Ranking 4 shapes of H₆⁵⁺

Shape I: Sites 1–6 are fixed at (0,0,0), (0,0,2), (0,2,0), (1,1,1), (2,0,0) and (2,2,2), in units of 2.2/√3.
Shape II: Sites 1–6 are fixed at (0,1,0), (1,0,1), (2,1,0), (3,2,1), (4,1,2) and (5,2,1), in units of 2.2/√3.
Shape III: Sites 1–6 are fixed at (0,1,0), (0,1,2), (1,0,1), (1,2,1), (2,1,0) and (3,2,1), in units of 2.2/√3.
Shape IV: Sites 1–6 are fixed at (0,1,1), (1,0,0), (1,0,2), (2,1,1), (3,0,2) and (3,2,2), in units of 2.2/√3.
Each site holds a proton. An electron in ℝ³ has H = −½Δ − Σ Zᵢ/rᵢ in atomic units, Zᵢ being the 6 charges and rᵢ its distances to them. How do I, II, III and IV rank by the ground energy E, and by E + U with the nuclear repulsion U?

Bounds are rounded outwards (lower ones down, upper ones up). Differences and the percentage come from the printed bounds.

First, each one's point group, its repulsion, and the upper bound from an atomic orbital exp(−Zᵢrᵢ) on the best site:
I (C₃v): U = 5/2.2 + 3/√(19.36/3) + 6/√(38.72/3) + 1/4.4 is in [5.3510, 5.3511]. Site 4 feels the potential 5/2.2 ≈ 2.27, and gives E ≤ −2.68.
II (C₂): U = 5/2.2 + 2/√(19.36/3) + 2/√(38.72/3) + 3/√(53.24/3) + 2/√(96.8/3) + 1/6.6 is in [4.8324, 4.8325]. Site 3 feels the potential 2/2.2 + 1/2.54 + 1/3.59 + 1/4.21 ≈ 1.82, and gives E ≤ −2.27.
III (C₁): U = 7/2.2 + 4/√(19.36/3) + 2/√(38.72/3) + 2/√(53.24/3) is in [5.7878, 5.7879]. Site 4 feels the potential 3/2.2 + 2/2.54 ≈ 2.15, and gives E ≤ −2.58.
IV (C₁): U = 6/2.2 + 4/√(19.36/3) + 2/√(38.72/3) + 2/√(53.24/3) + 1/4.4 is in [5.5605, 5.5606]. Site 4 feels the potential 4/2.2 + 1/2.54 ≈ 2.21, and gives E ≤ −2.63.

By Lieb's monotonicity theorem, E can't fall if none of the 15 distances shrinks.
E(III) ≤ E(II): sending III's sites 1–6 to II's 1, 3, 2, 4, 5, 6 stretches R₁₄ from 2.2 to 4.21, R₁₅ from 2.54 to 5.68, R₁₆ from 4.21 to 6.6, R₃₄ from 2.54 to 3.59, R₃₅ from 2.2 to 4.21 and R₃₆ from 3.59 to 5.68.

Write E = −k²/2. Relative to −½Δ + k²/2, each k/rᵢ has the eigenvalue 1/n on the nth shell of Sturmians (hydrogen orbitals with exponent k) about its site. Raising these to 1/(N+1) past shell N can only strengthen the attraction, and dropping them only weaken it, so finite matrices enclose E (Birman–Schwinger). The table has these enclosures, and how many of the 6 pairs they order.
N | I | II | III | IV | by E | by E+U | time
2 | [−3.68, −1.66] | [−3.65, −1.46] | [−3.71, −1.81] | [−3.69, −1.73] | 0 | 0 | 0.1 s
4 | [−2.86, −2.59] | [−2.62, −2.13] | [−2.97, −2.73] | [−2.90, −2.62] | 1 | 2 | 0.2 s
6 | [−2.815, −2.778] | [−2.51, −2.39] | [−2.929, −2.891] | [−2.847, −2.807] | 5 | 6 | 0.4 s
8 | [−2.807, −2.789] | [−2.484, −2.452] | [−2.921, −2.905] | [−2.839, −2.822] | 6 | 6 | 2.1 s

With the best bounds above, the differences in E are IV − III in [0.066, 0.099], I − IV in [0.015, 0.050] and II − I in [0.305, 0.355]. So III < IV < I < II. The widest enclosure is 7.6% of the least difference between III and II, 0.421. The single orbitals wrongly put I below III, IV below III and I below IV. The differences in E + U are I − II in [0.163, 0.214], IV − I in [0.159, 0.195] and III − IV in [0.128, 0.162]. So II < I < IV < III.